A pentagon in the magnetic field B = 1

The vertices are (0, 0), (5, 0), (7, 1), (5, 4) and (2, 3). Bound the lowest eigenvalue λ₁ of the continuum (−i∇ − A)², with curl A = B and hard walls.

Bounds, including that on |A|, are rounded outwards (lower ones down, upper ones up). Percentages come from the printed bounds.

The flux is 1×17.5/2π = 2.79 quanta. Take A = B(0.1x − 0.7y + 0.9, 0.3x − 0.1y − 1.1).

corner | A/B | squared
(0, 0) | (0.9, −1.1) | 2.02
(5, 0) | (1.4, 0.4) | 2.12
(7, 1) | (0.9, 0.9) | 1.62
(5, 4) | (−1.4, 0) | 1.96
(2, 3) | (−1, −0.8) | 1.64

So |A| ≤ 1.46B, and by the triangle inequality no √λₙ moves faster than 1.46 per unit of B. If the bound so carried for level n exceeds Ritz value n − 1, Lehmann–Goerisch restores tight lower bounds below n. Each step thus spends at least one level. At B = 0, where Lehmann–Goerisch starts the chain from Liu's bound on a higher level, 1.2408 ≤ λ₁ ≤ 1.2409. Each row carries one bound to the next field, checks it against the Ritz value below it, and encloses λ₁ there.

at the old B | new B | carried bound | Ritz | λ₁
λ₁₈ ≥ 16.18 | 0.03 | (√16.18 − 0.0438)² ≥ 15.82 | λ₁₇ ≤ 15.68 | 1.241 to 1.242
λ₁₇ ≥ 15.53 | 0.06 | (√15.53 − 0.0438)² ≥ 15.18 | λ₁₆ ≤ 15.05 | 1.241 to 1.242
λ₁₆ ≥ 14.97 | 0.16 | (√14.97 − 0.146)² ≥ 13.86 | λ₁₅ ≤ 13.79 | 1.247 to 1.248
λ₁₅ ≥ 13.68 | 0.23 | (√13.68 − 0.1022)² ≥ 12.93 | λ₁₄ ≤ 12.78 | 1.254 to 1.255
λ₁₃ ≥ 12.50 | 0.28 | (√12.50 − 0.073)² ≥ 11.98 | λ₁₂ ≤ 11.93 | 1.260 to 1.261
λ₁₂ ≥ 11.81 | 0.42 | (√11.81 − 0.2044)² ≥ 10.44 | λ₁₁ ≤ 10.34 | 1.285 to 1.286
λ₁₁ ≥ 10.29 | 0.49 | (√10.29 − 0.1022)² ≥ 9.644 | λ₁₀ ≤ 9.526 | 1.301 to 1.302
λ₁₀ ≥ 9.515 | 0.51 | (√9.515 − 0.0292)² ≥ 9.335 | λ₉ ≤ 9.241 | 1.306 to 1.307
λ₉ ≥ 9.225 | 0.64 | (√9.225 − 0.1898)² ≥ 8.108 | λ₈ ≤ 7.999 | 1.343 to 1.344
λ₈ ≥ 7.986 | 0.75 | (√7.986 − 0.1606)² ≥ 7.104 | λ₇ ≤ 7.026 | 1.381 to 1.382
λ₇ ≥ 7.010 | 0.8 | (√7.010 − 0.073)² ≥ 6.628 | λ₆ ≤ 6.528 | 1.400 to 1.401
λ₆ ≥ 6.518 | 1 | (√6.518 − 0.292)² ≥ 5.112 | λ₅ ≤ 5.016 | 1.48719 to 1.48723

After 12 steps with 581 quintic functions (2.9 s), 1.48719 ≤ λ₁ ≤ 1.48723, a width of 0.016% of the magnetic shift, which is about 1.48723 − 1.2408 = 0.24643. Also 2.340 ≤ λ₂ ≤ 2.341 and 3.528 ≤ λ₃ ≤ 3.530. The Landau bound λ₁ ≥ B reaches 67% of λ₁, and the diamagnetic bound, which is the field-free 1.2408, reaches 83%. Uncertified, the field-free state has the position covariance C ≈ [0.778, 0.060; 0.060, 0.401], so its shift B² det C/tr C ≈ 0.262 in the best linear gauge is 1.06 times the true one.